Zero-point energy of ⁷Li¹²¹Sb from local energies

The ³Σ⁻ state of ⁷Li¹²¹Sb, not rotating and with electron spin ignored, is modelled in cm⁻¹ on the whole line by

H = −2.441 d²/dx² + V, V = 15580y² − 700y³ + 400y⁴, y = 1 − e⁻ˣ < 1.

Here x = 0.98(r − 2.644) for a bond length r in Å, and the reduced mass 6.6312 u gives the kinetic coefficient K = 2.441. V was fitted to CCSD(T)/def2-TZVPP energies from 2.23 to 3.29 Å (rms error 2 cm⁻¹ about its unrounded minimum) and made to keep a single well outside that range; the rounded numbers define H.

Enclose the lowest eigenvalue E₀, and test the spectroscopic formulas for ⁷Li¹²¹Sb against it. All claims are about this model, not about experiment.

Bounds, including any figure marked "at least", are rounded outwards (lower ones down, upper ones up). Slacks and percentages come from the printed numbers.

Expanding, V = 15580(x² − 1.045x³ + 0.6764x⁴ + …). Perturbation theory then gives levels Y₀₀ + ωₑ(v + ½) − ωₑxₑ(v + ½)², with ωₑ = 2√(2.441·15580) = 390.029640, ωₑxₑ = 2.520743 and Dunham's constant Y₀₀ = 0.036132.

A Morse curve D(y − η)² has levels (2v + 1)√(KD)(1 − η) − K(v + ½)². With D = 15273.7 and η = 0, V minus that curve is about 306.3y² − 700y³ + 400y⁴, which is at least 0 (lowest at y = 0.000). So

E₀ ≥ √(2.441·15273.7) − 2.441/4 ≥ 192.47.

For A = d/dx + W(y), H = K A†A + U with U = V − KW² + K(1 − y)dW/dy, so E₀ ≥ min U. A linear W repeats the Morse comparison. A term wy² in W would cancel the −700y³ at w ≈ −1.79, and keeps U bounded below for |w| < √(400/2.441) = 12.8. Take

W = −0.52244 + 79.915y − 1.792y²,
U ≈ 194.4063 + 0.00631y − 5.042y² − 0.8601y³ + 392.2y⁴.

U has minima 194.3900 at y = −0.080 and 194.3901 at y = 0.081, so E₀ ≥ 194.389. That removes 98% of the Morse bound's slack. It is still 0.032 under the best upper bound below, 194.4205199. In an uncertified grid solution the discarded K⟨A†A⟩ accounts for 1.3×10⁻⁵ cm⁻¹, and the rest is the mean of U above the bound.

From above, take φ = exp(−79.47x − 80e⁻ˣ). Integrating by parts, 160⟨yⁿ⁺¹⟩ = (1.06 − n)⟨yⁿ⟩ + n⟨yⁿ⁻¹⟩, so ⟨y⟩ = 0.006625, ⟨y²⟩ = 0.0062524844, ⟨y³⟩ = 4.6079×10⁻⁵ and ⟨y⁴⟩ = 0.00011668. The kinetic energy is 2.441·79.47/2, and

E₀ ≤ ⟨H⟩ ≈ 96.993135 + 97.413707 − 0.032255 + 0.046670, at most 194.42126.

The local energy Hφ/φ ≈ 194.594 + 11.72y − 42.4y² − 700y³ + 400y⁴ has variance σ² = 0.79525. Also V ≥ 15270y², which puts E₁ above 573.7. Temple's inequality, E₀ ≥ ⟨H⟩ − σ²/(E₁ − ⟨H⟩), then lowers ⟨H⟩ by 0.79525/(573.7 − 194.42126) ≈ 0.002097, to E₀ ≥ 194.41915.

Now multiply φ by a polynomial F(y). Any positive ψ gives Barta's bound E₀ ≥ min Hψ/ψ, which is the factorization with W = −ψ′/ψ; a linear program chooses F for it. Temple's bound uses the F of lowest energy (Ritz's). Each slack is the distance below 194.4205199, relative to the anharmonic shift |E₀ − ωₑ/2| = 0.594.

degree ≤ | Barta | slack | Temple | slack | Ritz (upper) | time
0 | −136.09 | 55600% | 194.41915 | 0.23% | 194.42126 | 200 ms
2 | none better | – | 194.4190 | 0.26% | 194.42120 | 300 ms
4 | none better | – | 194.4205195 | 6.7×10⁻⁵% | 194.4205200 | 500 ms
6 | none better | – | 194.4205198 | 1.7×10⁻⁵% | 194.4205199 | 900 ms
8 | none better | – | 194.4205198 | 1.7×10⁻⁵% | 194.4205199 | 1.8 s

As x → ∞ (y → 1) the local energy tends to V(1) − Kp² = 15280 − 2.441·79.47² = −136.0888769 for every F that is positive at y = 1, because φ decays faster than the true state. No Barta bound of this form can pass that value.

No Barta bound in the table passes Temple's for φ alone. For ⁷Li¹²¹Sb the best enclosure is 194.4205198 ≤ E₀ ≤ 194.4205199 cm⁻¹. Hence ωₑ/2 = 195.015 is too high by at least 0.59, ωₑ/2 − ωₑxₑ/4 = 194.3846 is too low by at least 0.035 and ωₑ/2 − ωₑxₑ/4 + Y₀₀ = 194.420766 is too high by at least 0.00024.

Gaps and ratios use the printed bounds unless stated. Intermediate decimals and uncertified values are each rounded from full precision, but the tested formulas use the printed constants. The final lower bound is the table's at degree 6, and the worked certificates are lower rungs.